Two protons and three neutrons in the 0d5/2 shell with pairing and a quadrupole force: bounds on the lowest I = 1/2, T = 1/2 level

Two protons and three neutrons occupy one j = 5/2 orbit, a finite basis of 12 states, as in the simplest model of ²¹Ne on a ¹⁶O core. In MeV,
H = −1.5 n₀ − 0.66 n₁ − 0.1 n₂ + 0.41 n₃ + 0.5 n₄ − 0.36 n₅,
where n_J counts the pairs of angular momentum J = 0, …, 5 (isospin 1 for even J, 0 for odd). The pair energies are those of a quadrupole–quadrupole attraction, rounded, with a further 0.5 MeV of attraction for J = 0. Bound E, the lowest of the two levels with total spin I = 1/2 and isospin T = 1/2.

Bounds are rounded outwards (lower ones down, upper ones up), and the certificate's collected terms down. Gaps and percentages come from the printed numbers.

⟨H⟩ depends only on the mean n_J ≥ 0, so minimizing it under any conditions that every state obeys bounds E from below. There are 5·4/2 = 10 pairs, so E ≥ 10·(−1.5) = −15. Written as a sum over pairs, T² fixes Y = n₀ + n₂ + n₄ at T(T + 1)/2 + 3·5·3/8 = 6. Likewise I² fixes X = 2 n₁ + 6 n₂ + 12 n₃ + 20 n₄ + 30 n₅ at I(I + 1) + 5·3·j(j + 1) = 3/4 + 525/4 = 132. These sum rules give −9.24, at n₀ = 27/5, n₄ = 3/5 and n₅ = 4.

The square of the rank-k multipole operator (k = 2, …, 5) can't be negative. Recoupled into pairs, it is G_k = 5 + 2 Σ R_k(J) n_J ≥ 0, with R_k(J) = −6(−1)^J{5/2 5/2 J; 5/2 5/2 k} (a 6j symbol). The isovector one (k ≥ 1) is G′_k = 15 + 2 (Σ_(J even) − 3 Σ_(J odd)) R_k(J) n_J ≥ 0. The SO(5) quasi-spin Casimir gives n₀ = [(5 − v)(13 − v)/4 + t(t + 1) − 3/4]/6 at seniority v and reduced isospin t. State counting allows (v, t) = (3, 1/2) and (5, 1/2), with n₀ = 5/6 and 0, so n₀ ≤ 5/6.

Of these 10 inequalities the minimum violates four. Each step imposes the violated one that raises the bound most. Bounds come from the unrounded minima.
1. Imposing n₀ ≤ 5/6 gives E ≥ −3.42, at n₀ = 5/6, n₁ = 19/28, n₂ = 31/6 and n₅ = 93/28. In its place, G₅ (which was −5.8) would give −5.75, G′₁ (which was −13) would give −6.75 and G₃ (which was −5.4) would give −7.45.
2. G′₁ = 15 − (70 n₀ − 186 n₁ + 46 n₂ − 66 n₃ − 10 n₄ + 150 n₅)/35 is −4.09 there. Imposing G′₁ ≥ 0 gives E ≥ −3.13, at n₀ = 5/6, n₁ ≈ 0.998, n₂ ≈ 4.53, n₄ ≈ 0.638 and n₅ ≈ 3.00.
Now all 10 hold. For a certificate, subtract the conditions with rounded multipliers, collect terms, and give all 10 pairs the lowest coefficient:
H ≥ H − 1.143 (5/6 − n₀) − 0.07031 G′₁ − 0.8868 (Y − 6) − 0.03482 (X − 132)
≥ 7.9098 − 1.1032 n₀ − 1.1033 n₁ − 1.1034 n₂ − 0.1405 n₃ − 1.1033 n₄ − 1.1033 n₅
≥ 7.9098 − 10·1.1034 ≥ −3.13.
Leaving out one group at a time, the linear program falls to −5.04 without seniority and to −3.42 without the G′_k, and can spare the even-rank G_k or the odd-rank G_k.

Trial states in this sector bound E from above. One of greatest G₂, with n_J ≈ 0.68, 1.09, 3.04, 1.19, 2.29, 1.72, gives E ≤ −1.02. The best I = 1/2, T = 1/2 vector in 36 determinants (50 ms), with n_J ≈ 0.71, 1.00, 3.07, 1.27, 2.21, 1.74, gives E ≤ −1.03. The best vector's excess of 2.10 MeV over −3.13 comes from the certificate's terms (multiplier times value in the unrounded state), led by 0.9629·1.27 for n₃ (58%), 0.07031·10.4 for G′₁ (35%) and 1.143·0.120 for (5/6 − n₀) (7%).

For O of the form a†a†a† (T1) or a†a†a (T2), the three-body terms of O†O + OO† ≥ 0 cancel, which leaves 25 matrix conditions on the n_J, of size ≤ 6. Step 2 violates nine, above all T2 at rank 7/2 and isospin 1/2. That one implies −8 n₀ + 176 n₁ − 36 n₂ + 209 n₃ + 35 n₄ − 55 n₅ ≥ 0, where step 2 has −137, and this cut alone gives −2.80. With all 25, a minimum (uncertified) has n_J ≈ 0.83, 1.35, 3.64, 0.14, 1.53, 2.51.
conditions | E ≥ | gap | time
sum rules | −9.24 | 566% | <1 ms
linear program | −3.13 | 145% | 1 ms
+ T1 | −2.99 | 135% | 20 ms
+ T2 | −2.60 | 108% | 40 ms
Gaps to the upper bound are shares of the 1.45 MeV of binding below 0.42, the mean energy of all T = 1/2 states. So −2.60 ≤ E ≤ −1.03 MeV, with the lower bound from the T2 row, whose own certificate isn't printed.

Nearby spins have these numbers of levels, two lower bounds and upper bound.
I | levels | linear program | + T1, T2 | E ≤
1/2 | 2 | −3.13 | −2.60 | −1.03
3/2 | 3 | −3.59 | −3.17 | −2.68
5/2 | 4 | −4.18 | −3.63 | −2.94
7/2 | 4 | −2.61 | −2.05 | −1.10
9/2 | 4 | −2.86 | −2.35 | −1.62
11/2 | 3 | −1.91 | −1.33 | −0.44
13/2 | 2 | −1.46 | −0.79 | −0.36
15/2 | 1 | 0.02 | 0.82 | 1.61
The lowest T = 1/2 level lies at or below −2.94. Run on all 9 possible spins, listed or not, the linear program leaves I = 1/2, 3/2 or 5/2 for it, the least bound among the rest being −2.86 at I = 9/2. Adding T1 and T2 leaves I = 3/2 or 5/2, the least bound among the rest being −2.60 at I = 1/2.